Gap of an Ising-like XXZ ferromagnet on the tetragonal lattice

Spins ½ sit on the tetragonal lattice (each site has 4 in-plane bonds and 2 interlayer bonds). H sums a term h over the bonds: P + 2Q on in-plane bonds and 2P + 4Q on interlayer bonds, where P projects on |↑↑⟩ − |↓↓⟩ and Q on the singlet. Bound the least nonzero level Δ in the limit of large tori.

All bounds are rounded outwards (lower ones down, upper ones up). The percentage width comes from the printed bounds.

In Pauli matrices, h = 3/4 − (3/4)XX′ − (1/4)YY′ − (1/4)ZZ′ on in-plane bonds and h = 3/2 − (3/2)XX′ − (1/2)YY′ − (1/2)ZZ′ on interlayer bonds. The two uniform products of |↑⟩ ± |↓⟩ have zero energy, and overlap by 0 per site.

Upper bounds. Call one ground state's spin 0 and the orthogonal spin 1. Then h on in-plane bonds gives 01 the energy 3/2, with amplitude −1/2 for 01 ↔ 10; h on interlayer bonds gives 01 the energy 3, with amplitude −1 for 01 ↔ 10. Waves of a few flips become orthogonal to both ground states on large tori. One flip spread evenly over all sites costs 4 × 1 + 2 × 2 = 8.

Lower bounds come from H² ≥ γH. In H², products of disjoint bonds are ≥ 0, and adjacent ones obey {h,h′} ≥ −c(h + h′), with c set by the worse parity sector of three spins:
in-plane then in-plane, on ↑↑↑, ↓↓↑, ↓↑↓, ↑↓↓: h + h′ = [[2,−1,0,−1], [−1,3,−2,0], [0,−2,4,−2], [−1,0,−2,3]]/2, {h,h′} = [[2,−3,4,−3], [−3,4,−6,5], [4,−6,8,−6], [−3,5,−6,4]]/4, c = 1/6
in-plane then interlayer, on ↑↑↑, ↓↓↑, ↓↑↓, ↑↓↓: h + h′ = [[3,−1,0,−2], [−1,5,−4,0], [0,−4,6,−2], [−2,0,−2,4]]/2, {h,h′} = [[2,−3,4,−3], [−3,4,−6,5], [4,−6,8,−6], [−3,5,−6,4]]/2, c = (−16 + √418)/18 ≤ 0.247
interlayer then interlayer, on ↑↑↑, ↓↓↑, ↓↑↓, ↑↓↓: h + h′ = [[2,−1,0,−1], [−1,3,−2,0], [0,−2,4,−2], [−1,0,−2,3]], {h,h′} = [[2,−3,4,−3], [−3,4,−6,5], [4,−6,8,−6], [−3,5,−6,4]], c = 1/3
Also h ≤ h² ≤ 2h on in-plane bonds and 2h ≤ h² ≤ 4h on interlayer bonds. So the weakest bonds, the in-plane ones, are left with γ = 1 − 6 × 1/6 − 4 × 0.247 ≈ −0.99, which proves nothing.

Knabe's argument squares the star of bonds at each site, which counts each adjacent pair once and each h² twice. The star of 6 has gap ≥ 1.393. Then the weakest bonds, the interlayer ones, are left with γ = 1.393 + 1.393 − 4 ≈ −1.2, which proves nothing.
The squares of bonds have gap ≥ 2.798 (a root of x³ − 18x² + 94x − 144) or 2. Square each instead, correct the count of h², and pay c for the adjacent pairs left over. Then the weakest bonds, the interlayer ones, are left with γ = 4 × 2.798 − 12 − 2 × 1/3 ≈ −1.5, which proves nothing.

A semidefinite program instead splits H² − γH, sharing out its nearby products and each P and Q among clusters so that every cluster's operator is ≥ 0:
clusters added | shapes so far | unknown weights | Δ ≥ | seconds
three connected sites | 4 | 10 | none | 0.02
a site with its neighbours and all their mutual bonds | 5 | 18 | 1.28 | 0.2
loops of 4 sites | 7 | 29 | 6.59 | 0.2
all connected sets of 4 | 21 | 125 | 6.87 | 0.4
all connected sets of 5 | 80 | 839 | 7.21 | 2
two loops with a common bond, up to 7 sites | 85 | 918 | 7.99991 | 2
Without the products of disjoint bonds, the last row would give 1.31.

So 7.99991 ≤ Δ ≤ 8, a width of 0.0011% of the upper bound.